Bose–Hubbard model on the diamond lattice at filling 3/4

Each site of the infinite diamond lattice holds any number of bosons, n = b†b. A site has 4 neighbours.
H = −Σ_⟨ij⟩ K_ij + Σ u_i, with K_ij = b_i†b_j + h.c. and u = 6n(n − 1).
Bound e, the lowest energy per site at mean density ⟨n⟩ = 3/4.

Bounds and percentage ranges are rounded outwards (lower ends down, upper ends up). Gaps and other percentages come from the printed numbers.

Anderson's bound writes H as a sum of overlapping cluster Hamiltonians h, each at least its lowest level. Single bonds need no chemical potential here. Each h conserves N = Σ n, so small N can be diagonalized (levels at or near the minimum are rounded down, to certified floors). For the tail of large N, h is bounded by a sum of one-site floors, since ±K_ij ≤ n_i + n_j.
A bond has h = −K₁₂ + ¼(u₁ + u₂). On |1, 1⟩, |2, 0⟩ (symmetrized) it is [0, −2; −2, 3]. For N = 0…2 the lowest levels are 0, −1.0001, −1.0001. For whole n the floor is 1.5n² − 2.5n ≥ 2n − 3 on each end, so h ≥ 2N − 6, which is at least 0 from N = 3 on. So e ≥ 2 × (−1.0001) ≥ −2.001.

For the star of bonds around a site, let h be 0.56u − 0.32n at the centre, plus the mean of 0.44u + 0.16n − 2K over its 4 neighbours. For N = 0…7 the lowest levels are 0, −1.156, −1.6, −1.8098, −1.8105, −1.547, −0.823, 0.201. For whole n the floor is 3.36n² − 5.68n ≥ n − 3.32 on the centre and 0.66n² − 1.12n ≥ n − 1.6 on each of 4 tips, so h ≥ N − 9.72, which is at least −1.72 from N = 8 on. The stars add up to H with u replaced by u − 0.16n, so e ≥ 0.12 − 1.8105 ≥ −1.691.

Trial states bound e from above. The best Gutzwiller product of one-site states that was found has probabilities P(0), P(1), … ≈ 0.309, 0.633, 0.057, 0.001, <0.001, … with |⟨b⟩| = 0.72. From its unrounded amplitudes, on-site energy 0.72 and hopping −2.097 give e ≤ −1.377. Products of clusters of 2 sites, holding 1/4 of the bonds, give −1.401. Those of 4 sites, holding 3/8 of the bonds, give −1.414.

In the table, a cluster's bonds first have equal weights within a class, each with its share of its ends. Then each u, n and bond gets its own weight. The chemical potential is optimized for every entry. Sectors up to the listed N are certified one by one, on symmetric states, which hold the lowest level by Perron–Frobenius. A double star is a bond and every bond that touches it. Gaps from the reweighted bounds to −1.414 are relative to T = 2.11, the size of the hopping energy in the cluster product.
clusters | sites | N ≤ | states in the largest sector | e ≥ (equal) | e ≥ (reweighted) | gap | seconds
bonds | 2 | 24 | 13 | −2.001 | −2.001 | 28% | 0.09
stars | 5 | 8 | 53 | −1.700 | −1.691 | 13% | 0.1
hexagons | 6 | 10 | 280 | −1.709 | −1.709 | 14% | 0.1
double stars | 8 | 15 | 6149 | −1.653 | −1.625 | 10% | 2

Once averaged over the lattice's symmetries, a state has the same ⟨n⟩, ⟨u⟩ and ⟨K⟩ throughout each class, and reweighting exploits that. The optimum of the equally weighted double stars has these uncertified averages:
part | averages | its best share of the class's u or K
α: 2 sites of degree 4 | ⟨n⟩ = 0.75, ⟨u⟩ = 0.65 | 0.69
β: 6 sites of degree 1 | ⟨n⟩ = 0.75, ⟨u⟩ = 0.53 | 0.31
1 bond α–α | ⟨K⟩ = 0.98 | 0.29
6 bonds α–β | ⟨K⟩ = 1.15 | 0.71
After reweighting, ⟨u⟩ = 0.61 on sites and ⟨K⟩ = 1.12 on bonds. Leaving the weights of n, of u or of the bonds unoptimized gives −1.625, −1.638 or −1.650. With all weights free, also making equivalent sites agree on every P(n) up to n = 4 adds nothing visible. At the reweighted optimum (−1.625) the 8-site cluster has N = 6, and P(n) ≈ 0.300, 0.650, 0.049, 0.001, <0.001, … on a site of degree 4, against 0.307, 0.637, 0.055, 0.001, <0.001, … in the cluster product. Thus −1.625 ≤ e ≤ −1.414, and the Gutzwiller bound is too high by 1.7% to 12% of T.

With the hopping scaled by s, using reweighted double stars:
s | e ≥ | Gutzwiller e ≤ | its largest |⟨b⟩|
1/4 | −0.274 | −0.214 | 0.50
1/2 | −0.643 | −0.503 | 0.58
3/4 | −1.097 | −0.892 | 0.66
5/4 | −2.207 | −1.931 | 0.76
3/2 | −2.828 | −2.531 | 0.79
2 | −4.143 | −3.814 | 0.81
As e is concave in s, the true hopping energy at s = 1 is at least (−4.143 + 1.414)/1 = −2.729 and at most (−1.414 + 0.643)/0.5 = −1.542.